An infinite chain with unequal bonds of BaSe, with a cell of 12.9 bohr and model ions

The chain runs along x with period a = 12.9 bohr, and each cell holds Ba at (0, 0, 0) and Se at (0.4, 0, 0), given as (x/a, y, z) with y and z in bohr. The atoms are clamped model ions, with Z = 2, r_c = 2.25 for Ba, and Z = 6, r_c = 0.85 for Se. They repel as point charges, and attract an electron by −Z[erf(2r/r_c + 2) + erf(2r/r_c − 2)]/2r. Electrons, N = 8 per cell, move in all of three-dimensional space with kinetic energy p²/2 and repulsion 1/r (atomic units). Bound the ground-state energy per cell, e, in the limit of long periodic supercells. Then do the same for a second geometry (zigzag chain), with N = 8. That chain runs along x with period a = 9.7 bohr, and each cell holds Ba at (0, 1.45, 0) and Se at (1/2, −1.45, 0), given as (x/a, y, z) with y and z in bohr.

Bounds are rounded outwards (lower ones down, upper ones up). Gaps, percentages and bounds on energy differences come from the printed numbers.

From below. Replace the repulsion by erf(r/s)/r with s = 2.2, which is smaller and has a positive Fourier transform. Its energy then lies above its tangent at any reference charge (Onsager). Neutralize each ion by Gaussian clouds ∝ exp(−r²/w²), with the charges Ba 2 (w = 4); Se 6 (w = 1.3). The electrons become independent, and a cloud of charge q adds q erf(r/√(w² + s²))/r to its ion's potential, which makes it short-ranged:

r | 0.7 | 1 | 3 | 4 | 6
Ba | 0.42 | 0.37 | −0.12 | −0.10 | −0.021
Se | −0.063 | −1.6 | −0.19 | −0.040 | −0.00090

The constants per cell are −N/(s√π) = −2.052 for the electrons' self-energy, −7.456 for the clouds', and 0.323 from the leftover repulsions Σqq′ erfc(d/√(w² + w′² + s²))/d between sites at distance d. They come from these pairs, at unrounded d:

pair | d | number per cell | energy
Ba–Se | 5.160 | 1 | 0.289
Ba–Se | 7.740 | 1 | 0.033
others | – | – | 0.0008

Neumann walls can only lower the levels, so cut space at a centred tube of cross-section 10 × 10. Outside it the potential exceeds −0.056, so nothing there lies below the Fermi level, −0.277. Each screened ion's potential is negative from the walls on, so adding its mirror images lowers the potential inside and makes it periodic. Those bands are certified with 4157 cosine and plane waves, where a Schur complement for the others costs 0.0038, and on 14 k-points, where concavity in k costs 0.0012. With both allowances they sum to at least −3.192, and the occupied ones, with all but the farthest waves' part of that complement, are:

band | parity | near k = 0 | sampled range | electrons | energy
1 | even in y, even in z | −0.750 | about −0.750 | 2 | −1.501
2 | even in y, even in z | −0.290 | −0.291 to −0.290 | 2 | −0.581
3 | odd in y, even in z | −0.277 | about −0.277 | 2 | −0.554
4 | even in y, odd in z | −0.277 | about −0.277 | 2 | −0.554
The energies total −3.190. Concavity, the farthest waves and rounding take off another 0.002.

From above. Take Bloch orbitals that vanish on the walls (3508 waves, periodic parts frozen around each of 5 k-points). Confining the electric field to the tube can only raise its energy (Thomson), which bounds the electrostatics by an Ewald sum over mirror images, whose cores only repel. The freezing damps exchange at separation r by no more than a factor 1 − (r/35)², and what lies beyond is negative and dropped.

trial state | kinetic | ions and Hartree ≤ | exchange ≤ | e ≤ | time
unpolarized | 3.455 | −10.900 | −2.216 | −9.66 | 6 s

The lower bound depends on the clouds as follows, each with its own s. The sums list the three constants in the order above, and gaps are relative to the trial state's exchange energy.

clouds | s | constants + bands | e ≥ | gap to −9.66, over 2.216 | time
points (w = 0) | 2.4 | −1.881 − 9.403 + 0.005 − 2.033 | −13.32 | 165% | 11 s
Ba 2 (w = 4); Se 6 (w = 1.3) | 2.2 | −2.052 − 7.456 + 0.323 − 3.192 | −12.38 | 123% | 11 s

At fixed clouds, s trades two losses, measured here in the best trial state: the dropped repulsion erfc(r/s)/r, mirror images included, and the energy of the density's fluctuations about its mean.

s | dropped repulsion | fluctuations | constants + bands | e ≥
0.99 | 0.358 | 2.62 | −4.559 − 10.120 + 0.230 − 0.381 | −14.83
1.5 | 0.803 | 1.31 | −3.009 − 8.946 + 0.260 − 0.874 | −12.57
2.2 | 1.59 | 0.632 | −2.052 − 7.456 + 0.323 − 3.192 | −12.38
2.8 | 2.30 | 0.384 | −1.612 − 6.421 + 0.394 − 5.598 | −13.24
3.3 | 2.87 | 0.269 | −1.368 − 5.721 + 0.465 − 7.376 | −14.00

The walls can also be moved in. The spreads are the electrons' uncertified rms y and z.

tube | potential outside ≥ | e ≥ (Neumann) | spread | e ≤ (Dirichlet) | spread
6 × 6 | −0.43 | −13.40 | some at the floor | −8.44 | 1.13, 1.13
8 × 8 | −0.15 | −12.49 | 1.30, 1.30 | −9.42 | 1.32, 1.32
10 × 10 | −0.056 | −12.38 | 1.26, 1.26 | −9.66 | 1.45, 1.45

So −12.38 ≤ e ≤ −9.66, a gap of 0.340 per electron. Per cell it is 123% of the trial exchange energy and 28% of the upper bound's size. Narrowing the tube to 6 × 6 costs 1.02 below and 1.22 above, and there the proved floor outside, which is not sharp, limits the Fermi level. At s = 2.2 the two losses make up 58.5% and 23.2% of the gap, and the band sum's allowances 0.2%, which leaves 18.1% for the rest.

The second chain. With s = 2.2 and the clouds Ba 2 (w = 3.9); Se 6 (w = 1.3), the pair terms include 0.368 from 2 Ba–Se at 5.651 and 0.009 from 1 Ba–Ba at 9.700. In a tube of 13 × 10, the floor outside is −0.054 and the bands fill to −0.284:

band | parity | near k = 0 | sampled range | electrons | energy
1 | even in z | −0.760 | about −0.760 | 2 | −1.519
2 | even in z | −0.299 | −0.305 to −0.299 | 2 | −0.605
3 | even in z | −0.289 | about −0.289 | 2 | −0.578
4 | odd in z | −0.285 | −0.285 to −0.284 | 2 | −0.568
The energies total −3.270. Concavity, the farthest waves and rounding take off another 0.003.

trial state | kinetic | ions and Hartree ≤ | exchange ≤ | e ≤ | time
unpolarized | 3.392 | −10.921 | −2.183 | −9.71 | 2 s

clouds | s | constants + bands | e ≥ | gap to −9.71, over 2.183 | time
points (w = 0) | 2.4 | −1.881 − 9.403 + 0.004 − 2.034 | −13.32 | 165% | 7 s
Ba 2 (w = 3.9); Se 6 (w = 1.3) | 2.2 | −2.052 − 7.464 + 0.377 − 3.273 | −12.42 | 124% | 7 s

s | dropped repulsion | fluctuations | constants + bands | e ≥
0.99 | 0.349 | 2.65 | −4.559 − 10.130 + 0.256 − 0.368 | −14.81
1.5 | 0.782 | 1.33 | −3.009 − 8.955 + 0.295 − 0.873 | −12.55
2.2 | 1.55 | 0.647 | −2.052 − 7.464 + 0.377 − 3.273 | −12.42
2.8 | 2.25 | 0.396 | −1.612 − 6.428 + 0.470 − 5.705 | −13.28
3.3 | 2.81 | 0.278 | −1.368 − 5.728 + 0.565 − 7.507 | −14.04

tube | potential outside ≥ | e ≥ (Neumann) | spread | e ≤ (Dirichlet) | spread
9 × 6 | – | no certificate | – | −8.98 | 1.79, 1.14
11 × 8 | −0.15 | −12.49 | 1.89, 1.29 | −9.56 | 1.92, 1.33
13 × 10 | −0.054 | −12.42 | 1.86, 1.25 | −9.71 | 1.99, 1.45

So −12.42 ≤ e ≤ −9.71, a gap of 0.339 per electron. Per formula unit, the second energy minus the first lies between −2.76 and 2.67, though the upper bounds alone differ by −0.05.